When does the tail 1/r⁶ + 1/r⁷ outside a hard core first bind in the s wave? Pointwise and averaged bounds

Take H = −∇² − g v(r) (ħ = 1, mass ½) in the continuum in three dimensions, with v(r) = 1/r⁶ + 1/r⁷ outside a hard core at r = 1, where the wavefunction vanishes. Bound states with ℓ = 0 appear at g = g₁, g₂, …. Write the radial function at zero energy as f/r, and bound g₁ by iterating from f₀ = 1 − 1/r. Compare the start 1 − 1/r⁴, and the case of ℓ = 1.

Bounds are rounded outwards (lower ones down, upper ones up), and Temple's parameter ρ is rounded down. Errors and gaps come from the printed numbers.

Let h = Gf be the bounded solution of −h″ = v f with h(1) = 0. G has a positive kernel and eigenvalues 1/gⱼ, so g₁ lies between the extremes of f/Gf for any positive f (Collatz–Wielandt). Put fₙ₊₁ = Gfₙ.

v f₀ = 1/r⁶ − 1/r⁸
f₁ = 11/420 − 1/(20r⁴) + 1/(42r⁶)
f₀/f₁ has an interior minimum just above 16.5 at r ≈ 1.1, and has its maximum 1/(11/420) = 420/11 ≈ 38.182 at r = ∞.
v f₁ = 11/(420r⁶) + 11/(420r⁷) − 1/(20r¹⁰) − 1/(20r¹¹) + 1/(42r¹²) + 1/(42r¹³)
f₂ = 67/50400 − 11/(8400r⁴) − 11/(12600r⁵) + 1/(1440r⁸) + 1/(1800r⁹) − 1/(4620r¹⁰) − 1/(5544r¹¹)
f₁/f₂ has its minimum, from the slopes, (2/35)/(443/138600) = 7920/443 ≈ 17.878 at r = 1, and has its maximum (11/420)/(67/50400) = 1320/67 ≈ 19.701 at r = ∞. Indeed f₁ − (7920/443)f₂ = (1 − z)³(451 + 1353z + 2706z² + 4510z³ + 1818z⁴ − 2466z⁵ − 3912z⁶ − 2520z⁷ − 600z⁸)/186060 ≥ 0, with z = 1/r. Then f₃ and f₄ are found in the same way, but not written out.

G is symmetric, so aᵢ₊ⱼ = ∫₁^∞ v fᵢ fⱼ dr depends only on i + j, and each aₖ/aₖ₊₁ is a Rayleigh quotient above g₁.
a₀ = 1/5 − 1/6 − 1/7 + 1/8 = 13/840 ≈ 0.01547619
a₁ = 11/2100 − 11/2940 − 1/180 + 31/4620 − 1/546 = 1292/1576575 ≈ 0.0008194980, a₀/a₁ = 195195/10336 ≈ 18.88497
a₂ = 61879/1403438400 ≈ 0.00004409100, a₁/a₂ = 12651264/680669 ≈ 18.58651
a₃ ≈ 2.378917×10⁻⁶, a₂/a₃ ≈ 18.53406
a₄ ≈ 1.284271×10⁻⁷, a₃/a₄ ≈ 18.52348

Temple's inequality needs a number ρ ≤ g₂. Here Tr G = ∫₁^∞ r v (1 − 1/r) dr = 1/12 ≈ 0.083333, so g₁ ≤ a₁/a₂ ≤ 18.59 gives g₂ ≥ 1/(1/12 − 1/18.59) ≥ 33.8. With ρ = 33.8, g₁ ≥ (ρaₖ₊₁ − aₖ)/(ρaₖ₊₂ − aₖ₊₁) if the numerator is positive, and k = 0 gives about 0.0122228/0.000670778. The row for fₙ gives the extremes of fₙ₋₁/fₙ, and then Temple's lower and Rayleigh's upper bound from the unrounded moments up to a₂ₙ, each pair with its relative gap.

iterate | least ratio | greatest | gap/g₁ | Temple | Rayleigh | gap/g₁
f₁ | 16.5 | 38.2 | 117% | 18.22 | 18.587 | 2.0%
f₂ | 17.87 | 19.8 | 10% | 18.5106 | 18.5235 | 0.070%
f₃ | 18.34 | 18.72 | 2.1% | 18.52015 | 18.52075 | 0.0032%
f₄ | 18.478 | 18.560 | 0.44% | 18.520585 | 18.5206138 | 0.00016%

A validated node count gives 18.52060713 < g₁ < 18.52060714, and g₂ ≈ 83.95. Measured from the middle of that interval, the last step divided the least ratio's error by 4.2 and Rayleigh's by 21. Knowing g₂ ≥ 83.9 would raise Temple's bound at f₂ to 18.52048, and cut its error from 0.054% to 0.00069%.

Starting instead from f₀ = 1 − 1/r⁴:
v f₀ = 1/r⁶ + 1/r⁷ − 1/r¹⁰ − 1/r¹¹
f₁ = 7/120 − 1/(20r⁴) − 1/(30r⁵) + 1/(72r⁸) + 1/(90r⁹)
f₀/f₁ has an interior minimum just above 17.1 at r ≈ 5.0, and has its maximum, from the slopes, 4/(7/45) = 180/7 ≈ 25.714 at r = 1.
v f₁ = 7/(120r⁶) + 7/(120r⁷) − 1/(20r¹⁰) − 1/(12r¹¹) − 1/(30r¹²) + 1/(72r¹⁴) + 1/(40r¹⁵) + 1/(90r¹⁶)
f₂ = 69557/21621600 − 7/(2400r⁴) − 7/(3600r⁵) + 1/(1440r⁸) + 1/(1080r⁹) + 1/(3300r¹⁰) − 1/(11232r¹²) − 1/(7280r¹³) − 1/(18900r¹⁴)
f₁/f₂ has its minimum (7/120)/(69557/21621600) = 1261260/69557 ≈ 18.133 at r = ∞, and has its maximum, from the slopes, (7/45)/(5449/675675) = 105105/5449 ≈ 19.289 at r = 1. Indeed f₁ − (1261260/69557)f₂ = z⁴(1 − z)(72297 + 120495z + 120495z² + 120495z³ + 152965z⁴ + 10773z⁵ − 126819z⁶ − 126819z⁷ − 86394z⁸ − 24024z⁹)/25040520 ≥ 0, with z = 1/r.
a₀ = 1/5 + 1/6 − 2/9 − 1/5 + 1/13 + 1/14 = 76/819 ≈ 0.09279609
a₁ = 217361/43648605 ≈ 0.004979793, a₀/a₁ = 4050420/217361 ≈ 18.63453
a₂ ≈ 0.0002685412, a₁/a₂ ≈ 18.54387
So a₁/a₂ gives g₁ ≤ 18.544, an error of 0.13% instead of 0.36%, and f₁/f₂ lies between 18.13 and 19.29, a gap of 6.3% instead of 10%.

For ℓ = 1, the radial function is f/r², −h″ + 2h′/r = v f with h(1) = 0, and aᵢ₊ⱼ = ∫₁^∞ v fᵢ fⱼ dr/r². From f₀ = 1 − 1/r:
v f₀ = 1/r⁶ − 1/r⁸
f₁ = 13/756 − 1/(28r⁴) + 1/(54r⁶)
f₀/f₁ has an interior minimum just above 26.9 at r ≈ 1.2, and has its maximum 1/(13/756) = 756/13 ≈ 58.154 at r = ∞.
v f₁ = 13/(756r⁶) + 13/(756r⁷) − 1/(28r¹⁰) − 1/(28r¹¹) + 1/(54r¹²) + 1/(54r¹³)
f₂ = 863/1513512 − 13/(21168r⁴) − 13/(30240r⁵) + 1/(2464r⁸) + 1/(3024r⁹) − 1/(7020r¹⁰) − 1/(8316r¹¹)
f₁/f₂ has an interior minimum just above 27.97 at r ≈ 1.1, and has its maximum (13/756)/(863/1513512) = 26026/863 ≈ 30.158 at r = ∞.
a₀ = 1/7 − 1/8 − 1/9 + 1/10 = 17/2520 ≈ 0.006746032
a₁ = 13/5292 − 13/6804 − 1/308 + 41/9828 − 1/810 = 2012/8513505 ≈ 0.0002363304, a₀/a₁ = 459459/16096 ≈ 28.54492
a₂ ≈ 8.32384410×10⁻⁶, a₁/a₂ ≈ 28.39198
a₃ ≈ 2.93473961×10⁻⁷, a₂/a₃ ≈ 28.36314
a₄ ≈ 1.03493635×10⁻⁸, a₃/a₄ ≈ 28.35672
Tr G = 17/280 ≈ 0.060714 and g₁ ≤ a₁/a₂ ≤ 28.4 allow ρ = 39.2. Temple's quotient at f₂ is about (3.18034×10⁻⁶)/(1.12221×10⁻⁷), so the moments give 28.339 ≤ g₁ ≤ 28.3568, while f₁/f₂ lies between 27.97 and 30.2. These gaps are 0.063% and 7.9% of the node count's g₁ ≈ 28.35.